Power iteration with two-sided bounds for the quantum Fredrickson–Andersen model on a pentagon

The bonds ⟨ij⟩ are 1–2, 1–5, 2–3, 3–4, 4–5. Each site is 0 or 1 (excited, at energy δ), and at least one is excited. A site flips with amplitude −g times its number of excited neighbours. Enclose the lowest eigenvalue E₀ for
  (a) g = 2; δ = 3
  (b) g = 1; δ = 1
  (c) g = 3; δ = 2
  (d) g = 3; δ = 1

Bounds are rounded outwards (lower ones down, upper ones up). Percentages come from the rounded numbers as printed.

(a) No off-diagonal element is positive, so by Perron–Frobenius some ground state is nonnegative and has every symmetry. Up to the site permutations (1 2 3 4 5) and (1 2)(3 5), the amplitudes (with their weights) are ψ₁ on 10000 (5), ψ₂ on 11000 (5), ψ₃ on 10100 (5), ψ₄ on 11100 (5), ψ₅ on 11010 (5), ψ₆ on 11110 (5), ψ₇ on 11111 (1). The weight w counts the configurations that share an amplitude. H is symmetric for the squared norm Σ wψ², and ⟨H⟩ = Σ wψ(Hψ)/Σ wψ². On the amplitudes, H acts as
  (Hψ)₁ = 3ψ₁ − 4ψ₂
  (Hψ)₂ = −4ψ₁ + 6ψ₂ − 4ψ₄
  (Hψ)₃ = 6ψ₃ − 4ψ₄ − 4ψ₅
  (Hψ)₄ = −4ψ₂ − 4ψ₃ + 9ψ₄ − 4ψ₆
  (Hψ)₅ = −4ψ₃ + 9ψ₅ − 8ψ₆
  (Hψ)₆ = −4ψ₄ − 8ψ₅ + 12ψ₆ − 4ψ₇
  (Hψ)₇ = −20ψ₆ + 15ψ₇

For any positive ψ, E₀ lies between the least and the greatest ratio Hψ/ψ (Collatz–Wielandt), taken entry by entry. A well-chosen constant minus H amplifies the ground state, at least for the first few steps. Apply 7 − H repeatedly, removing common factors. Each row gives valid bounds, rounded outwards, with the first entry that sets each, and the best are kept:
ψ | Hψ | least ratio | greatest ratio
(1, 1, 1, 1, 1, 1, 1) | (−1, −2, −2, −3, −3, −4, −5) | −5.0000 (ψ₇) | −1.0000 (ψ₁)
(8, 9, 9, 10, 10, 11, 12) | (−12, −18, −26, −26, −34, −36, −40) | −3.4000 (ψ₅) | −1.5000 (ψ₁)
(68, 81, 89, 96, 104, 113, 124) | (−120, −170, −266, −268, −324, −356, −400) | −3.2259 (ψ₇) | −1.7647 (ψ₁)
The last ψ has ⟨H⟩ = (−40800 − 68850 − 118370 − 128640 − 168480 − 201140 − 49600)/(23120 + 32805 + 39605 + 46080 + 54080 + 63845 + 15376) ≤ −2.8222.

Hence −3.2259 ≤ E₀ ≤ −2.8222, a gap of 6.9% of the trial energy's depth below the best unsymmetrized configuration (at 3). Numerically (uncertified) E₀ ≈ −2.8977, so the lower bound has 81% of the slack.

(b) Now
  (Hψ)₁ = ψ₁ − 2ψ₂
  (Hψ)₂ = −2ψ₁ + 2ψ₂ − 2ψ₄
  (Hψ)₃ = 2ψ₃ − 2ψ₄ − 2ψ₅
  (Hψ)₄ = −2ψ₂ − 2ψ₃ + 3ψ₄ − 2ψ₆
  (Hψ)₅ = −2ψ₃ + 3ψ₅ − 4ψ₆
  (Hψ)₆ = −2ψ₄ − 4ψ₅ + 4ψ₆ − 2ψ₇
  (Hψ)₇ = −10ψ₆ + 5ψ₇

Apply 3 − H repeatedly:
ψ | Hψ | least ratio | greatest ratio
(1, 1, 1, 1, 1, 1, 1) | (−1, −2, −2, −3, −3, −4, −5) | −5.0000 (ψ₇) | −1.0000 (ψ₁)
(4, 5, 5, 6, 6, 7, 8) | (−6, −10, −14, −16, −20, −24, −30) | −3.7500 (ψ₇) | −1.5000 (ψ₁)
(18, 25, 29, 34, 38, 45, 54) | (−32, −54, −86, −96, −124, −148, −180) | −3.3334 (ψ₇) | −1.7777 (ψ₁)
(86, 129, 173, 198, 238, 283, 342) | (−172, −310, −526, −576, −764, −900, −1120) | −3.2749 (ψ₇) | −2.0000 (ψ₁)
The last ψ has ⟨H⟩ = −3864840/1266479 ≤ −3.0516.

Hence −3.2749 ≤ E₀ ≤ −3.0516, a gap of 5.5% of the trial energy's depth below the best unsymmetrized configuration (at 1). Numerically E₀ ≈ −3.0877, so the lower bound has 84% of the slack.

(c) Now
  (Hψ)₁ = 2ψ₁ − 6ψ₂
  (Hψ)₂ = −6ψ₁ + 4ψ₂ − 6ψ₄
  (Hψ)₃ = 4ψ₃ − 6ψ₄ − 6ψ₅
  (Hψ)₄ = −6ψ₂ − 6ψ₃ + 6ψ₄ − 6ψ₆
  (Hψ)₅ = −6ψ₃ + 6ψ₅ − 12ψ₆
  (Hψ)₆ = −6ψ₄ − 12ψ₅ + 8ψ₆ − 6ψ₇
  (Hψ)₇ = −30ψ₆ + 10ψ₇

Apply 5 − H repeatedly:
ψ | Hψ | least ratio | greatest ratio
(1, 1, 1, 1, 1, 1, 1) | (−4, −8, −8, −12, −12, −16, −20) | −20.0000 (ψ₇) | −4.0000 (ψ₁)
(9, 13, 13, 17, 17, 21, 25) | (−60, −104, −152, −180, −228, −288, −380) | −15.2000 (ψ₇) | −6.6666 (ψ₁)
(105, 169, 217, 265, 313, 393, 505) | (−804, −1544, −2600, −3084, −4140, −5232, −6740) | −13.3466 (ψ₇) | −7.6571 (ψ₁)
The last ψ has ⟨H⟩ = −28797760/2301615 ≤ −12.5119.

Hence −13.3466 ≤ E₀ ≤ −12.5119, a gap of 5.8% of the trial energy's depth below the best unsymmetrized configuration (at 2). Numerically E₀ ≈ −12.7379, so the lower bound has 73% of the slack.

(d) Now
  (Hψ)₁ = ψ₁ − 6ψ₂
  (Hψ)₂ = −6ψ₁ + 2ψ₂ − 6ψ₄
  (Hψ)₃ = 2ψ₃ − 6ψ₄ − 6ψ₅
  (Hψ)₄ = −6ψ₂ − 6ψ₃ + 3ψ₄ − 6ψ₆
  (Hψ)₅ = −6ψ₃ + 3ψ₅ − 12ψ₆
  (Hψ)₆ = −6ψ₄ − 12ψ₅ + 4ψ₆ − 6ψ₇
  (Hψ)₇ = −30ψ₆ + 5ψ₇

Apply 2 − H repeatedly:
ψ | Hψ | least ratio | greatest ratio
(1, 1, 1, 1, 1, 1, 1) | (−5, −10, −10, −15, −15, −20, −25) | −25.0000 (ψ₇) | −5.0000 (ψ₁)
(7, 12, 12, 17, 17, 22, 27) | (−65, −120, −180, −225, −285, −380, −525) | −19.4445 (ψ₇) | −9.2857 (ψ₁)
(79, 144, 204, 259, 319, 424, 579) | (−785, −1740, −3060, −3855, −5355, −7160, −9825) | −16.9690 (ψ₇) | −9.9367 (ψ₁)
The last ψ has ⟨H⟩ = −39085400/2421296 ≤ −16.1423.

Hence −16.9690 ≤ E₀ ≤ −16.1423, a gap of 4.8% of the trial energy's depth below the best unsymmetrized configuration (at 1). Numerically E₀ ≈ −16.3411, so the lower bound has 76% of the slack.